Completing the square for a well with exponential walls

(a) A particle on the line has H = −d²/dx² + V with V = e^(−2x) + 9e^(−x) + 2e^(2x) (ħ²/2m = 1). E₀ is its lowest energy. Bound E₀ from below by factorizing H, and from above by a trial state.
(b) As in (a), with V = 2e^(−2x) + 9e^(−x) + 2e^(2x).
(c) As in (a), with V = 9e^(−2x) + 9e^(−x) + 2e^(2x).

Bounds are rounded outwards (lower ones down, upper ones up). Gaps, and the percentages by which bounds miss, come from the rounded numbers as printed.

(a) Put y = e^(−x) > 0, so that y′ = −y and V = y² + 9y + 2/y².

For real W(x), integrating ‖ψ′ + Wψ‖² by parts gives H = A†A + U, with A = d/dx + W and U = V + W′ − W². As A†A ≥ 0, E₀ ≥ inf U, and a number lies under U if the difference can be written with no negative term.

With W = ay, U = (1 − a²)y² + (9 − a)y + 2/y², and inf U is largest near a = −0.689. For W = −y,
  W′ = y and W² = y²
  U = 10y + 2/y²
  y²(U − 11) = 10y³ − 11y² + 2 = 10y(y − 3/4)² + 4(y − 45/64)² + 23/1024 ≥ 0
so E₀ ≥ 11.

With W = b + a/y, U = y² + 9y − b² + (a − 2ab)/y + (2 − a²)/y², and inf U is largest near a = 1.41 and b = −1.80. For W = 4/(3y) − 2,
  W′ = 4/(3y) and W² = 4 − 16/(3y) + 16/(9y²)
  U = y² + 9y − 4 + 20/(3y) + 2/(9y²)
  y²(U − 62/5) = y⁴ + 9y³ − 82y²/5 + 20y/3 + 2/9 = y(y − 5/6)²(y + 32/3) + (50/81)(y − 3/5)² + 107y²/1620 ≥ 0
so E₀ ≥ 62/5 = 12.4.

With W = ky + b + a/y, U = (1 − k²)y² + (−2bk − k + 9)y − 2ak − b² + (a − 2ab)/y + (2 − a²)/y², and inf U is largest near a = 1.41, b = −1.10 and k = −1.00. For W = −y − 1 + 4/(3y),
  W′ = y + 4/(3y) and W² = y² + 2y − 5/3 − 8/(3y) + 16/(9y²)
  U = 8y + 5/3 + 4/y + 2/(9y²)
  y²(U − 40/3) = 8y³ − 35y²/3 + 4y + 2/9 = (y − 3/4)²(8y + 1/3) + 5/144 ≥ 0
so E₀ ≥ 40/3 > 13.33.

Upper bound. The mean energy of any trial state is at least E₀. Take ψ = φ = y⁴ e^(−5y), so that ψ′/φ = 5y − 4. Averaging over the normalized φ², ⟨yⁿ⁺¹⟩/⟨yⁿ⟩ = (n + 8)/10, so ⟨1/y²⟩ = 50/21, ⟨y⟩ = 4/5 and ⟨y²⟩ = 18/25. Then
  kinetic = ⟨25y² − 40y + 16⟩ = 18 − 32 + 16 = 2
  potential = ⟨y² + 9y + 2/y²⟩ = 18/25 + 36/5 + 100/21 = 6658/525
and E₀ ≤ 2 + 6658/525 = 7708/525 < 14.69.

So 13.33 ≤ E₀ ≤ 14.69, a gap of 38% of the zero-point energy (3.60). Numerically (uncertified) E₀ ≈ 14.451. On the same scale the lower bounds 11.00, 12.40 and 13.33 miss it by 96%, 57% and 31%, and the upper by 6.6%. In the numerical state, and for the last W, ⟨A†A⟩ makes up 14% of E₀ − 40/3 and ⟨U − 40/3⟩ the other 86%.

(b) Put y = e^(−x) > 0, so that y′ = −y and V = 2y² + 9y + 2/y².

With W = ay, U = (2 − a²)y² + (9 − a)y + 2/y², and inf U is largest near a = −0.717. For W = −y,
  W′ = y and W² = y²
  U = y² + 10y + 2/y²
  y²(U − 34/3) = y⁴ + 10y³ − 34y²/3 + 2 = (y − 2/3)²(y² + 34y/3 + 7/3) + (y − 26/27)² + 26/729 ≥ 0
so E₀ ≥ 34/3 > 11.33.

With W = by + a/y, U = (2 − b²)y² + (9 − b)y − 2ab + a/y + (2 − a²)/y², and inf U is largest near a = 0.927 and b = −1.41. For W = 1/y − 4y/3,
  W′ = 4y/3 + 1/y and W² = 16y²/9 − 8/3 + 1/y²
  U = 2y²/9 + 31y/3 + 8/3 + 1/y + 1/y²
  y²(U − 53/4) = 2y⁴/9 + 31y³/3 − 127y²/12 + y + 1 = (y − 5/8)²(2y²/9 + 191y/18 + 64/25) + 27y²/800 + 317y/5760 ≥ 0
so E₀ ≥ 53/4 = 13.25.

With W = ky + b + a/y, U = (2 − k²)y² + (−2bk − k + 9)y − 2ak − b² + (a − 2ab)/y + (2 − a²)/y², and inf U is largest near a = 1.41, b = −0.935 and k = −1.41. For W = −7y/5 − 1 + 7/(5y),
  W′ = 7y/5 + 7/(5y) and W² = 49y²/25 + 14y/5 − 73/25 − 14/(5y) + 49/(25y²)
  U = y²/25 + 38y/5 + 73/25 + 21/(5y) + 1/(25y²)
  y²(U − 57/4) = y⁴/25 + 38y³/5 − 1133y²/100 + 21y/5 + 1/25 = (y − 3/4)²(y²/25 + 5168y/675 + 16/225) + y³/270 + 73y²/1200 ≥ 0
so E₀ ≥ 57/4 = 14.25.

Upper bound. Take ψ = φ = y⁴ e^(−5y), so that ψ′/φ = 5y − 4. Averaging over the normalized φ², ⟨yⁿ⁺¹⟩/⟨yⁿ⟩ = (n + 8)/10, so ⟨1/y²⟩ = 50/21, ⟨y⟩ = 4/5 and ⟨y²⟩ = 18/25. Then
  kinetic = ⟨25y² − 40y + 16⟩ = 18 − 32 + 16 = 2
  potential = ⟨2y² + 9y + 2/y²⟩ = 36/25 + 36/5 + 100/21 = 7036/525
and E₀ ≤ 2 + 7036/525 = 8086/525 < 15.41.

So 14.25 ≤ E₀ ≤ 15.41, a gap of 30% of the zero-point energy (3.81). Numerically (uncertified) E₀ ≈ 15.173. On the same scale the lower bounds 11.33, 13.25 and 14.25 miss it by 101%, 50% and 24%, and the upper by 6.2%. In the numerical state, and for the last W, ⟨A†A⟩ makes up 10% of E₀ − 57/4 and ⟨U − 57/4⟩ the other 90%.

(c) Put y = e^(−x) > 0, so that y′ = −y and V = 9y² + 9y + 2/y².

With W = ay, U = (9 − a²)y² + (9 − a)y + 2/y², and inf U is largest near a = −0.849. For W = −y,
  W′ = y and W² = y²
  U = 8y² + 10y + 2/y²
  y²(U − 72/5) = 8y⁴ + 10y³ − 72y²/5 + 2 = (y − 3/5)²(8y² + 98y/5 + 519/200) + (729/200)(y − 73/135)² ≥ 0
so E₀ ≥ 72/5 = 14.4.

With W = by + a/y, U = (9 − b²)y² + (9 − b)y − 2ab + a/y + (2 − a²)/y², and inf U is largest near a = 1.16 and b = −3.00. For W = 5/(4y) − 3y,
  W′ = 3y + 5/(4y) and W² = 9y² − 15/2 + 25/(16y²)
  U = 12y + 15/2 + 5/(4y) + 7/(16y²)
  y²(U − 71/4) = 12y³ − 41y²/4 + 5y/4 + 7/16 = (y − 1/2)²(12y + 7/4) ≥ 0
so E₀ ≥ 71/4 = 17.75.

With W = ky + b + a/y, U = (9 − k²)y² + (−2bk − k + 9)y − 2ak − b² + (a − 2ab)/y + (2 − a²)/y², and inf U is largest near a = 1.41, b = −0.577 and k = −3.00. For W = −3y − 1/2 + 11/(8y),
  W′ = 3y + 11/(8y) and W² = 9y² + 3y − 8 − 11/(8y) + 121/(64y²)
  U = 9y + 8 + 11/(4y) + 7/(64y²)
  y²(U − 73/4) = 9y³ − 41y²/4 + 11y/4 + 7/64 = 9y(y − 7/12)² + (1/4)(y − 5/8)² + 3/256 ≥ 0
so E₀ ≥ 73/4 = 18.25.

Upper bound. Take ψ = φ = y^(11/2) e^(−9y), so that ψ′/φ = 9y − 11/2. Averaging over the normalized φ², ⟨yⁿ⁺¹⟩/⟨yⁿ⟩ = (n + 11)/18, so ⟨1/y²⟩ = 18/5, ⟨y⟩ = 11/18 and ⟨y²⟩ = 11/27. Then
  kinetic = ⟨81y² − 99y + 121/4⟩ = 33 − 121/2 + 121/4 = 11/4
  potential = ⟨9y² + 9y + 2/y²⟩ = 11/3 + 11/2 + 36/5 = 491/30
and E₀ ≤ 11/4 + 491/30 = 1147/60 < 19.12.

So 18.25 ≤ E₀ ≤ 19.12, a gap of 18% of the zero-point energy (4.73). Numerically (uncertified) E₀ ≈ 18.915. On the same scale the lower bounds 14.40, 17.75 and 18.25 miss it by 95%, 25% and 14%, and the upper by 4.3%. In the numerical state, and for the last W, ⟨A†A⟩ makes up 6% of E₀ − 73/4 and ⟨U − 73/4⟩ the other 94%.